Confining the equilibrium size of ³Σu⁺ in two electrons on three charges 3/4 (line)

Two electrons move in the continuum around fixed point charges: X(1), X(2) and X(3) lie on a line in that order, with spacing R. In atomic units Ĥ = h₁ + h₂ + 1/r₁₂ + C/R, with h = −∇²/2 − (3/4)/r_X(1) − (3/4)/r_X(2) − (3/4)/r_X(3). Here C/R is the centres' exact repulsion, so C is 2·(9/16)/1 + (9/16)/2 = 1.40625. The point group is D∞h, of whose rotations about the z axis only multiples of 45° are used to sort the states. E(R) is the lowest level in ³Σu⁺ (transforming like z). Where is its minimum, with the shape held fixed?

Bounds are rounded outwards (lower ones down, upper ones up), C is rounded down in the bound for small R, and each chord's constant term comes from its rounded slope. Gaps and percentages come from the printed numbers, and the gaps are rounded up.

At each size, h is replaced by certified lower bounds on its levels, and 1/r₁₂ by the smaller (Q r₁₂ Q)⁻¹ on a set Q of orbital pairs. That is Bazley's lower bound on E, and it also gives a ρ below the next level. A normalized ψ of K correlated Gaussians gives the upper bound λ, with residual r = (Ĥ − λ)ψ. For a shift c that makes Ĥ + c positive, (Ĥ − E)(Ĥ − ρ)/(Ĥ + c) ≥ 0. This weighted form of Temple's inequality puts E within the gap μ(ρ + c)/(ρ − λ) of λ, for a certified μ ≥ ⟨r|(Ĥ + c)⁻¹|r⟩, rounded up far enough to cover the rounding of λ. An uncertified scan with a small basis locates the well and guides the choice of sizes. At R = 2.52, where ρ = −0.450 and c = 2.112:

K | λ | weighted gap
8 | −0.7312 | 0.00705·1.662/0.2812 ≤ 0.0417
16 | −0.73382 | 0.00129·1.662/0.28382 ≤ 0.00756
32 | −0.734273 | 0.000167·1.662/0.284273 ≤ 0.000977
64 | −0.7343343 | 1.44×10⁻⁵·1.662/0.2843343 ≤ 0.0000842
128 | −0.73433910 | 1.11×10⁻⁶·1.662/0.28433910 ≤ 0.00000649
256 | −0.734339451 | 1.18×10⁻⁷·1.662/0.284339451 ≤ 0.000000690

The well's lowest upper bound is U = −0.734339451, at R = 2.52. Other sizes, each with its own c, can do with fewer Gaussians where they lie well above that:

R | Bazley | ρ | K | λ | weighted gap | best lower bound L | seconds
1.3 | −0.5764 | −0.321 | 8 | −0.5693 | 0.00848·2.618/0.2483 ≤ 0.0895 | −0.5764 | 14
2.07 | −0.7256 | −0.437 | 32 | −0.72326 | 0.000181·1.814/0.28626 ≤ 0.00115 | −0.72441 | 14
2.37 | −0.7351 | −0.448 | 64 | −0.7333871 | 1.52×10⁻⁵·1.709/0.2853871 ≤ 0.0000911 | −0.7334782 | 16
2.47 | −0.7359 | −0.450 | 128 | −0.73425271 | 1.30×10⁻⁶·1.691/0.28425271 ≤ 0.00000774 | −0.73426045 | 26
2.501 | −0.7361 | −0.450 | 256 | −0.734331385 | 1.69×10⁻⁷·1.678/0.284331385 ≤ 0.000000998 | −0.734332383 | 49
2.509 | −0.7358 | −0.450 | 256 | −0.734338382 | 1.57×10⁻⁷·1.68/0.284338382 ≤ 0.000000928 | −0.734339310 | 55
2.52 | −0.7359 | −0.450 | 256 | −0.734339451 | 1.18×10⁻⁷·1.662/0.284339451 ≤ 0.000000690 | −0.734340141 | 51
2.523 | −0.7359 | −0.450 | 256 | −0.73433802 | 1.84×10⁻⁷·1.683/0.28433802 ≤ 0.00000109 | −0.73433911 | 62
2.533 | −0.7360 | −0.450 | 256 | −0.73432816 | 1.76×10⁻⁷·1.665/0.28432816 ≤ 0.00000104 | −0.73432920 | 49
2.57 | −0.7357 | −0.451 | 128 | −0.73422450 | 1.13×10⁻⁶·1.652/0.28322450 ≤ 0.00000660 | −0.73423110 | 21
2.7 | −0.7347 | −0.453 | 64 | −0.7331125 | 1.46×10⁻⁵·1.617/0.2801125 ≤ 0.0000843 | −0.7331968 | 13
3.1 | −0.7262 | −0.445 | 32 | −0.724598 | 0.000156·1.552/0.279598 ≤ 0.000866 | −0.725464 | 11
4.5 | −0.6793 | −0.550 | 8 | −0.6750 | 0.00744·1.368/0.1250 ≤ 0.0815 | −0.6793 | 6.8
9 | −0.6036 | −0.588 | 8 | −0.6017 | 0.000943·1.386/0.0137 ≤ 0.0955 | −0.6036 | 8.9
19 | −0.5811 | −0.575 | 8 | −0.58049 | 0.000374·1.481/0.00549 ≤ 0.10090 | −0.5811 | 14

Scaling lengths by R turns R²Ĥ into a kinetic energy plus R times a fixed potential, so R²E is concave and lies above its chords. Between sizes a and b, R²(E − U) is therefore at least its own chord less |U|(R − a)(b − R). Give each size with L > U the reach w = R√((L − U)/|U|), rounded down. By Cauchy–Schwarz, E stays above U between two sizes whose reaches add up to more than the step between them:

R | L − U | w | w + next w, against the step
1.3 | 0.157939451 | 0.602 | 0.842 > 0.77
2.07 | 0.009929451 | 0.24 | 0.3211 > 0.3
2.37 | 0.000861251 | 0.0811 | 0.1067 > 0.1
2.47 | 0.000079001 | 0.0256 | 0.03335 > 0.031
2.501 | 0.000007068 | 0.00775 | 0.00884 > 0.008
2.509 | 0.000000141 | 0.00109 | —
2.52 | −0.000000690 | no reach | —
2.523 | 0.000000341 | 0.00171 | 0.01117 > 0.01
2.533 | 0.000010251 | 0.00946 | 0.04066 > 0.037
2.57 | 0.000108351 | 0.0312 | 0.1372 > 0.13
2.7 | 0.001142651 | 0.106 | 0.446 > 0.4
3.1 | 0.008875451 | 0.34 | 1.57 > 1.4
4.5 | 0.055039451 | 1.23 | 5.02 > 4.5
9 | 0.130739451 | 3.79 | 12.46 > 10
19 | 0.153239451 | 8.67 | —

For small R, uniting the centres and dropping the electrons' repulsion (1s 2s, charge 9/4) gives E ≥ −3.1640625 + 1.4062/R, which is at least −0.36 up to R = 0.5. Its reach there is 0.356, and 0.958 > 0.8 joins it to R = 1.3. For large R, the lowest level of h is above −0.3604 at R = 19 and never falls on stretching (Lieb and Simon), so from there on E ≥ −0.7208 > U. Over all R, then, E is lowest between R = 2.509 and 2.523 (±0.28%). The chords there, rounded down to R²E ≥ 4.644196146 − 3.693472134R and 4.663392440 − 3.701089711R, keep E above −0.73434326 and −0.73434015, so that minimum is in [−0.73434326, −0.734339451]. The minimum is between 0.171839451 and 0.17184326 below separated centres with one 1s electron on a charge 3/4 and one 1s electron on another charge 3/4 (−9/32 − 9/32 = −0.5625), a depth known to ±0.0011%. Other ways of breaking up, or of changing shape, may lie lower. Bazley's bounds alone first exceed U at R = 2.07 and 3.1, going outwards.